H₄³⁺ as a triangle with a tail: a two-sided bound from Temple's inequality, with the next level bounded by Sturmians

An electron moves around these fixed nuclei, with positions (x, y, z) in bohr:
  1: charge 1 at (0.28, 0, 0)
  2: charge 1 at (−1.1, 0.8, 0)
  3: charge 1 at (−1.1, −0.8, 0)
  4: charge 1 at (1.92, 0, 0)
E is the ground-state energy. In atomic units, without the constant repulsion between the nuclei, H = −∇²/2 + V, where V is the sum over the nuclei of −(charge)/(distance from the nucleus). Write Δ for ∇².
A variational calculation with many Gaussians gives E ≈ −2.3996 (computed). It guides the search, but the proof does not rely on it. The task is to bound E from both sides, without a basis set. Proved bounds are rounded outwards at each step, and the window comes from the printed bounds.

Let E₁ be the next level among states that are even in y and z, as the lowest one is. On these states (H − E)(H − E₁) ≥ 0, as no level lies between. For a trial state with mean ⟨H⟩ < E₁ and variance σ² = ⟨H²⟩ − ⟨H⟩², that gives
  ⟨H⟩ − σ²/(E₁ − ⟨H⟩) ≤ E ≤ ⟨H⟩ (Temple's inequality).
E₁ may be replaced by a proved lower bound that is still above ⟨H⟩, but not by a variational estimate, which is too high. So first bound E₁ from below.

Let T = (k² − ∇²)/2. By the Birman–Schwinger principle, H has as many levels below −k²/2 as −kT⁻¹V has eigenvalues above k. For one nucleus of charge Z, that operator's eigenvalues are Z/n, and its eigenfunctions are the Sturmians of shell n, which are hydrogen-like orbitals that all have the exponent k. Keep the shells n ≤ N on each nucleus, and raise its other eigenvalues to Z/(N + 1). In the inner product ⟨f|T|g⟩, that gives
  −kT⁻¹V ≤ C + F,
where the number C is the sum of Z/(N + 1) over the nuclei, and F is the sum of Z(1/n − 1/(N + 1)) times the projection on each shell that is kept. F has finite rank, so its eigenvalues are those of a small matrix of the Sturmians' overlaps. These are polynomials times exponentials, such as (1 + kR) exp(−kR) for two 1s Sturmians a distance R apart. If C plus F's second largest eigenvalue on these states is at most k, then E₁ ≥ −k²/2. Each step tries one more shell on each group of nuclei, up to N = 3, and keeps the best if it gains enough. Here are the smallest such k, rounded up, as shells are added, where N is listed for the groups of nuclei {1}, {2, 3} and {4}:
  N | size of the matrix | C | k | F's two largest eigenvalues | −k²/2, rounded down
  1, 1, 1 | 3 | 2.000 | 2.52 | 0.597, 0.510 | −3.18
  2, 1, 1 | 5 | 1.833 | 2.4 | 0.730, 0.558 | −2.88
  1, 2, 1 | 6 | 1.667 | 2.23 | 0.843, 0.556 | −2.49 (kept)
  1, 1, 2 | 5 | 1.833 | 2.43 | 0.689, 0.595 | −2.96
  2, 2, 1 | 8 | 1.500 | 2.16 | 0.964, 0.652 | −2.34
  1, 3, 1 | 12 | 1.500 | 2.14 | 1.012, 0.639 | −2.29 (kept)
  1, 2, 2 | 8 | 1.500 | 2.19 | 0.867, 0.682 | −2.40
  2, 3, 1 | 14 | 1.333 | 2.08 | 1.141, 0.742 | −2.17
  1, 3, 2 | 14 | 1.333 | 2.07 | 1.050, 0.732 | −2.15 (kept)
  2, 3, 2 | 16 | 1.167 | 2 | 1.198, 0.823 | −2.00 (kept)
  1, 3, 3 | 18 | 1.250 | 2.05 | 1.089, 0.793 | −2.11
  3, 3, 2 | 20 | 1.083 | 1.98 | 1.285, 0.890 | −1.97
  2, 3, 3 | 20 | 1.083 | 1.97 | 1.255, 0.875 | −1.95 (kept)
  3, 3, 3 | 24 | 1.000 | 1.95 | 1.344, 0.941 | −1.91 (kept)
At k = 1.95, the condition was verified in interval arithmetic, which proves E₁ ≥ −1.91.

Terms that are alike share a coefficient, and are written as sums:
  Σ is over all the nuclei
  Σ_A is over nucleus 1
  Σ_B is over nuclei 2 and 3
  Σ_C is over nucleus 4
  Σ_K is over the pairs (1, 2) and (1, 3), 1.6 apart
  Σ_L is over the pair (2, 3), 1.6 apart
  Σ_M is over the pair (1, 4), 1.6 apart
Inside a sum, a is the electron's distance from the first nucleus and b from the second. So |∇a| = 1 and Δa = 2/a, and c = ∇a·∇b is the cosine of the angle between the directions to the two nuclei. Also r² = x² + y² + z².

Now take ψ = P, with P a combination of Slater-like functions, so that Hψ = VP − ΔP/2. The variance is the mean square of Hψ/ψ − ⟨H⟩, the deviation of the local energy. The tables of regions show where that is large, but do not steer the search. Each round scans a fixed list of functions, with exponents and constants sized from the variational calculation, skipping any that are nearly combinations of those in use. Of the candidates that do not raise ⟨H⟩ too far, it keeps the one that gives the least σ². The others shown are sampled afterwards, favouring a low σ² or ⟨H⟩ but leaving out near-ties with the one kept. These rounds are only computed, and the last state is then treated rigorously.

Using the computed E, draw an exponent at random near 0.9√(−2E), and round it. Start with equal orbitals on all the nuclei, P = Σ(exp(−2a)).
Then ⟨H⟩ ≈ −2.149 and σ² ≈ 2.2. Temple's correction is about 2.2/0.24 ≈ 9.2.

Round 1. The variance comes from these regions:
  region | probability | share of σ² | mean deviation there
  within 0.5 of nucleus 1 | 8% | 16% | 0.8
  within 0.5 of nucleus 2 or 3 | 13% | 42% | 1.3
  within 0.5 of nucleus 4 | 6% | 28% | 2.1
  in between | 72% | 14% | −0.5
  over 2 from every nucleus | 1% | under 0.5% | −0.41
Some of the candidates have these Laplacians:
  f = Σ_L((a − b) exp(−2a) + (b − a) exp(−2b)), Δf = Σ_L((2/a − 2/b − 8 + 4b/a + 4a − 4b + 4c) exp(−2a) + (−2/a + 2/b − 8 + 4a/b − 4a + 4b + 4c) exp(−2b)).
  f = Σ_K(exp(−1.5a − 1.5b)), Δf = Σ_K((−3/a − 3/b + 4.5 + 4.5c) exp(−1.5a − 1.5b)).
  f = Σ_K((a + b) exp(−a − b)), Δf = Σ_K((2/a + 2/b − 8 − 2a/b − 2b/a + 2a + 2b − 4c + 2ac + 2bc) exp(−a − b)).
  f = exp(−2√(3 + r²)), Δf = (4r²/(3 + r²) + 2r²/((3 + r²)√(3 + r²)) − 6/√(3 + r²)) exp(−2√(3 + r²)).
  f = Σ_A(a exp(−3a)), Δf = Σ_A((2/a − 12 + 9a) exp(−3a)).
With the coefficients that minimize σ² for each of the 90 candidates, the results include:
  function | its coefficient | ⟨H⟩ | σ²
  Σ_L((a − b) exp(−2a) + (b − a) exp(−2b)) | 0.32 | −2.197 | 1.48
  Σ_K(exp(−1.5a − 1.5b)) | 16 | −2.191 | 1.31
  Σ_K((a + b) exp(−a − b)) | 2.6 | −2.367 | 0.0939
  exp(−2√(3 + r²)) | 44 | −2.367 | 0.127
  Σ_A(a exp(−3a)) | 1.8 | −2.240 | 1.44
Keep Σ_K((a + b) exp(−a − b)). Rounded, P = Σ(exp(−2a)) + 2.6 Σ_K((a + b) exp(−a − b)).
Then ⟨H⟩ ≈ −2.37 and σ² ≈ 0.094. Temple's correction is about 0.094/0.46 ≈ 0.20.

Round 2. The variance comes from these regions:
  region | probability | share of σ² | mean deviation there
  within 0.5 of nucleus 1 | 6% | 13% | −0.38
  within 0.5 of nucleus 2 or 3 | 8% | 10% | −0.21
  within 0.5 of nucleus 4 | 1% | 26% | 0.8
  in between | 82% | 48% | 0.03
  over 2 from every nucleus | 3% | 3% | 0.31
Some of the candidates have these Laplacians:
  f = y² exp(−2√(1 + r²))/(1 + r²), Δf = (2/(1 + r²) − 14y²/((1 + r²)√(1 + r²)) − 14y²/(1 + r²)² + 4r²y²/(1 + r²)² + 10r²y²/((1 + r²)²√(1 + r²)) + 8r²y²/(1 + r²)³) exp(−2√(1 + r²)).
  f = Σ_L(ab exp(−1.5a − 1.5b)), Δf = Σ_L((2a/b + 2b/a − 6a − 6b + 2c + 4.5ab − 3ac − 3bc + 4.5abc) exp(−1.5a − 1.5b)).
  f = Σ_K(ab exp(−a − b)), Δf = Σ_K((2a/b + 2b/a − 4a − 4b + 2c + 2ab − 2ac − 2bc + 2abc) exp(−a − b)).
  f = z² exp(−2√(3 + r²))/(3 + r²), Δf = (2/(3 + r²) − 14z²/((3 + r²)√(3 + r²)) − 14z²/(3 + r²)² + 4r²z²/(3 + r²)² + 10r²z²/((3 + r²)²√(3 + r²)) + 8r²z²/(3 + r²)³) exp(−2√(3 + r²)).
  f = Σ_A(a² exp(−2a)), Δf = Σ_A((6 − 12a + 4a²) exp(−2a)).
With the coefficients that minimize σ² for each of the 89 candidates, the results include:
  function | its coefficient | ⟨H⟩ | σ²
  y² exp(−2√(1 + r²))/(1 + r²) | −2.9 | −2.368 | 0.0899
  Σ_L(ab exp(−1.5a − 1.5b)) | no gain (meaning under about 1%)
  Σ_K(ab exp(−a − b)) | −3.6 | −2.387 | 0.0458
  z² exp(−2√(3 + r²))/(3 + r²) | −35 | −2.373 | 0.0793
  Σ_A(a² exp(−2a)) | −0.87 | −2.374 | 0.0874
  Σ_K(exp(−1.5a − 1.5b)) | 7.2 | −2.384 | 0.0426
Keep Σ_K(exp(−1.5a − 1.5b)). Rounded, P = Σ(exp(−2a)) + 3.5 Σ_K((a + b) exp(−a − b)) + 7 Σ_K(exp(−1.5a − 1.5b)).
Then ⟨H⟩ ≈ −2.384 and σ² ≈ 0.043. Temple's correction is about 0.043/0.47 ≈ 0.091.

Round 3. The variance comes from these regions:
  region | probability | share of σ² | mean deviation there
  within 0.5 of nucleus 1 | 7% | 8% | −0.11
  within 0.5 of nucleus 2 or 3 | 8% | 9% | −0.17
  within 0.5 of nucleus 4 | under 0.5% | 19% | 0.4
  in between | 82% | 58% | 0.01
  over 2 from every nucleus | 3% | 6% | 0.30
Some of the candidates have these Laplacians:
  f = Σ_A(exp(−6a)), Δf = Σ_A((36 − 12/a) exp(−6a)).
  f = Σ_K((a − b)² exp(−a − b)), Δf = Σ_K((4(a − b)/a − 2(a − b)²/a − 4(a − b)/b − 2(a − b)²/b + 4(1 − c) + 2(1 + c)(a − b)²) exp(−a − b)).
  f = Σ_B(a² exp(−2a)), Δf = Σ_B((6 − 12a + 4a²) exp(−2a)).
  f = x² exp(−3√(3 + r²)), Δf = (2 + 9r²x²/(3 + r²) + 3r²x²/((3 + r²)√(3 + r²)) − 21x²/√(3 + r²)) exp(−3√(3 + r²)).
With the coefficients that minimize σ² for each of the 88 candidates, the results include:
  function | its coefficient | ⟨H⟩ | σ²
  Σ_A(exp(−6a)) | no gain
  Σ_K((a − b)² exp(−a − b)) | 0.64 | −2.384 | 0.0364
  Σ_K(ab exp(−a − b)) | −2.5 | −2.388 | 0.0285
  Σ_B(a² exp(−2a)) | −0.83 | −2.389 | 0.0326
  x² exp(−3√(3 + r²)) | 120 | −2.390 | 0.0257
Keep x² exp(−3√(3 + r²)). Rounded, P = Σ(exp(−2a)) + 3 Σ_K((a + b) exp(−a − b)) + 7 Σ_K(exp(−1.5a − 1.5b)) + 100x² exp(−3√(3 + r²)).
Then ⟨H⟩ ≈ −2.390 and σ² ≈ 0.026. Temple's correction is about 0.026/0.48 ≈ 0.054.

Round 4. The variance comes from these regions:
  region | probability | share of σ² | mean deviation there
  within 0.5 of nucleus 1 | 7% | 16% | −0.14
  within 0.5 of nucleus 2 or 3 | 8% | 9% | −0.11
  within 0.5 of nucleus 4 | 1% | 22% | 0.3
  in between | 82% | 47% | 0.01
  over 2 from every nucleus | 2% | 6% | 0.25
Some of the candidates have these Laplacians:
  f = Σ_C(exp(−2a)/(3 + a)), Δf = Σ_C((−4/(a(3 + a)) + 4/(3 + a) − 2/(a(3 + a)²) + 4/(3 + a)² + 2/(3 + a)³) exp(−2a)).
  f = Σ_B(exp(−2a)/(3 + a)), Δf = Σ_B((−4/(a(3 + a)) + 4/(3 + a) − 2/(a(3 + a)²) + 4/(3 + a)² + 2/(3 + a)³) exp(−2a)).
  f = Σ_L(exp(−a − b)/(a + b)), Δf = Σ_L((−2/(a(a + b)) − 2/(b(a + b)) + 2(1 + c)/(a + b) − 2/(a(a + b)²) − 2/(b(a + b)²) + 4(1 + c)/(a + b)² + 4(1 + c)/(a + b)³) exp(−a − b)).
  f = Σ_C(exp(−2a)), Δf = Σ_C((4 − 4/a) exp(−2a)).
  f = Σ_L((a + b)² exp(−a − b)), Δf = Σ_L((4(a + b)/a − 2(a + b)²/a + 4(a + b)/b − 2(a + b)²/b + 4(1 + c) − 8(1 + c)(a + b) + 2(1 + c)(a + b)²) exp(−a − b)).
With the coefficients that minimize σ² for each of the 87 candidates, the results include:
  function | its coefficient | ⟨H⟩ | σ²
  Σ_K(ab exp(−a − b)) | −2.5 | −2.3963 | 0.0117
  Σ_C(exp(−2a)/(3 + a)) | −1.3 | −2.3899 | 0.0193
  Σ_B(exp(−2a)/(3 + a)) | 1.0 | −2.3892 | 0.0230
  Σ_L(exp(−a − b)/(a + b)) | 2.4 | −2.3896 | 0.0217
  Σ_C(exp(−2a)) | −0.49 | −2.3897 | 0.0195
  Σ_L((a + b)² exp(−a − b)) | −0.53 | −2.3952 | 0.0154
Keep Σ_K(ab exp(−a − b)). Rounded, P = Σ(exp(−2a)) + 6.4 Σ_K((a + b) exp(−a − b)) + 7 Σ_K(exp(−1.5a − 1.5b)) + 160x² exp(−3√(3 + r²)) − 2.5 Σ_K(ab exp(−a − b)).
Then ⟨H⟩ ≈ −2.396 and σ² ≈ 0.012. Temple's correction is about 0.012/0.49 ≈ 0.024.

Round 5. The variance comes from these regions:
  region | probability | share of σ² | mean deviation there
  within 0.5 of nucleus 1 | 8% | 18% | 0.01
  within 0.5 of nucleus 2 or 3 | 9% | 17% | −0.07
  within 0.5 of nucleus 4 | under 0.5% | 14% | −0.1
  in between | 82% | 48% | 0.01
  over 2 from every nucleus | 1% | 3% | −0.12
Some of the candidates have these Laplacians:
  f = Σ_M(exp(−a − b)), Δf = Σ_M((−2/a − 2/b + 2 + 2c) exp(−a − b)).
  f = Σ_K(exp(−2a)/(3 + b)), Δf = Σ_K((−4/(a(3 + b)) + 4/(3 + b) − 2/(b(3 + b)²) + 4c/(3 + b)² + 2/(3 + b)³) exp(−2a)).
  f = Σ_M(ab exp(−3a − 3b)), Δf = Σ_M((2a/b + 2b/a − 6a(2 + c) − 6b(2 + c) + 2c + 18ab(1 + c)) exp(−3a − 3b)).
  f = Σ_L(exp(−2a − b) + exp(−a − 2b)), Δf = Σ_L((−4/a − 2/b + 5 + 4c) exp(−2a − b) + (−2/a − 4/b + 5 + 4c) exp(−a − 2b)).
With the coefficients that minimize σ² for each of the 86 candidates, the results include:
  function | its coefficient | ⟨H⟩ | σ²
  exp(−2√(3 + r²)) | 27 | −2.3982 | 0.00780
  Σ_M(exp(−a − b)) | 3.5 | −2.3983 | 0.00875
  Σ_K(exp(−2a)/(3 + b)) | −1.0 | −2.3953 | 0.0102
  Σ_M(ab exp(−3a − 3b)) | 40 | −2.3971 | 0.00786
  Σ_L(exp(−2a − b) + exp(−a − 2b)) | 2.4 | −2.3946 | 0.00695
Keep Σ_L(exp(−2a − b) + exp(−a − 2b)). Rounded, P = Σ(exp(−2a)) + 8 Σ_K((a + b) exp(−a − b)) + 8 Σ_K(exp(−1.5a − 1.5b)) + 170x² exp(−3√(3 + r²)) − 3 Σ_K(ab exp(−a − b)) + 2.4 Σ_L(exp(−2a − b) + exp(−a − 2b)).
Then ⟨H⟩ ≈ −2.395 and σ² ≈ 0.0070. Temple's correction is about 0.0070/0.49 ≈ 0.014.

Round 6. The variance comes from these regions:
  region | probability | share of σ² | mean deviation there
  within 0.5 of nucleus 1 | 8% | 11% | −0.07
  within 0.5 of nucleus 2 or 3 | 9% | 2% | −0.006
  within 0.5 of nucleus 4 | under 0.5% | 14% | −0.3
  in between | 82% | 70% | 0.01
  over 2 from every nucleus | 1% | 3% | −0.10
Some of the candidates have these Laplacians:
  f = x² exp(−3√(1 + r²)), Δf = (2 + 9r²x²/(1 + r²) + 3r²x²/((1 + r²)√(1 + r²)) − 21x²/√(1 + r²)) exp(−3√(1 + r²)).
  f = x exp(−2√(3 + r²))/(3 + r²), Δf = (−10x/((3 + r²)√(3 + r²)) − 10x/(3 + r²)² + 4r²x/(3 + r²)² + 10r²x/((3 + r²)²√(3 + r²)) + 8r²x/(3 + r²)³) exp(−2√(3 + r²)).
  f = Σ_L((a² − b²) exp(−3a) + (b² − a²) exp(−3b)), Δf = Σ_L((−18a + 6b²/a + 9a² − 9b² + 12bc) exp(−3a) + (6a²/b − 18b − 9a² + 12ac + 9b²) exp(−3b)).
  f = Σ_C(a² exp(−6a)), Δf = Σ_C((6 − 36a + 36a²) exp(−6a)).
With the coefficients that minimize σ² for each of the 85 candidates, the results include:
  function | its coefficient | ⟨H⟩ | σ²
  x² exp(−3√(1 + r²)) | no gain
  Σ_M(exp(−a − b)) | 6.7 | −2.39897 | 0.00212
  x exp(−2√(3 + r²))/(3 + r²) | 53 | −2.39760 | 0.00475
  Σ_L((a² − b²) exp(−3a) + (b² − a²) exp(−3b)) | −0.022 | −2.39457 | 0.00688
  Σ_C(a² exp(−6a)) | 2.4 | −2.39488 | 0.00656
  Σ_L((a − b) exp(−2a) + (b − a) exp(−2b)) | −0.051 | −2.39454 | 0.00685
Keep Σ_M(exp(−a − b)). Rounded, P = Σ(exp(−2a)) + 10.6 Σ_K((a + b) exp(−a − b)) + 12 Σ_K(exp(−1.5a − 1.5b)) + 100x² exp(−3√(3 + r²)) − 3.9 Σ_K(ab exp(−a − b)) + 4 Σ_L(exp(−2a − b) + exp(−a − 2b)) + 7 Σ_M(exp(−a − b)).
Then ⟨H⟩ ≈ −2.3990 and σ² ≈ 0.0022. Temple's correction is about 0.0022/0.49 ≈ 0.0045.

Round 7. The variance comes from these regions:
  region | probability | share of σ² | mean deviation there
  within 0.5 of nucleus 1 | 8% | 3% | −0.014
  within 0.5 of nucleus 2 or 3 | 8% | 14% | −0.04
  within 0.5 of nucleus 4 | 1% | 9% | 0.06
  in between | 81% | 66% | 0.006
  over 2 from every nucleus | 2% | 8% | −0.07
Some of the candidates have these Laplacians:
  f = Σ_M(ab exp(−a − b)), Δf = Σ_M((2a/b + 2b/a − 4a − 4b + 2c + 2ab − 2ac − 2bc + 2abc) exp(−a − b)).
  f = Σ_B(a³ exp(−2a)), Δf = Σ_B((12a − 16a² + 4a³) exp(−2a)).
  f = x² exp(−2√(3 + r²))/(3 + r²), Δf = (2/(3 + r²) − 14x²/((3 + r²)√(3 + r²)) − 14x²/(3 + r²)² + 4r²x²/(3 + r²)² + 10r²x²/((3 + r²)²√(3 + r²)) + 8r²x²/(3 + r²)³) exp(−2√(3 + r²)).
  f = Σ_M((a + b) exp(−a − b)), Δf = Σ_M((2/a + 2/b − 8 − 2a/b − 2b/a + 2a + 2b − 4c + 2ac + 2bc) exp(−a − b)).
With the coefficients that minimize σ² for each of the 84 candidates, the results include:
  function | its coefficient | ⟨H⟩ | σ²
  Σ_M(ab exp(−a − b)) | 0.63 | −2.39906 | 0.00173
  exp(−2√(3 + r²)) | 8.9 | −2.39899 | 0.00203
  Σ_B(a³ exp(−2a)) | 0.13 | −2.39903 | 0.00199
  x² exp(−2√(3 + r²))/(3 + r²) | 220 | −2.39919 | 0.00169
  Σ_M((a + b) exp(−a − b)) | 0.92 | −2.39903 | 0.00166
Keep Σ_M((a + b) exp(−a − b)). Rounded, P = Σ(exp(−2a)) + 10 Σ_K((a + b) exp(−a − b)) + 11.6 Σ_K(exp(−1.5a − 1.5b)) + 100x² exp(−3√(3 + r²)) − 3.9 Σ_K(ab exp(−a − b)) + 3.6 Σ_L(exp(−2a − b) + exp(−a − 2b)) + 6 Σ_M(exp(−a − b)) + 0.9 Σ_M((a + b) exp(−a − b)).
Then ⟨H⟩ ≈ −2.3990 and σ² ≈ 0.0017. Temple's correction is about 0.0017/0.49 ≈ 0.0035.
One more round still finds a gain, but only seven rounds were planned, so stop here.

For the last state kept, integration with interval arithmetic on boxes, with separate bounds at the nuclei and far away, gives −2.39927 ≤ ⟨H⟩ ≤ −2.39869 and σ² ≤ 0.00173. Temple's correction is at most 0.00173/0.488 ≤ 0.00355, which proves −2.40282 ≤ E ≤ −2.39869, a window of 0.0041.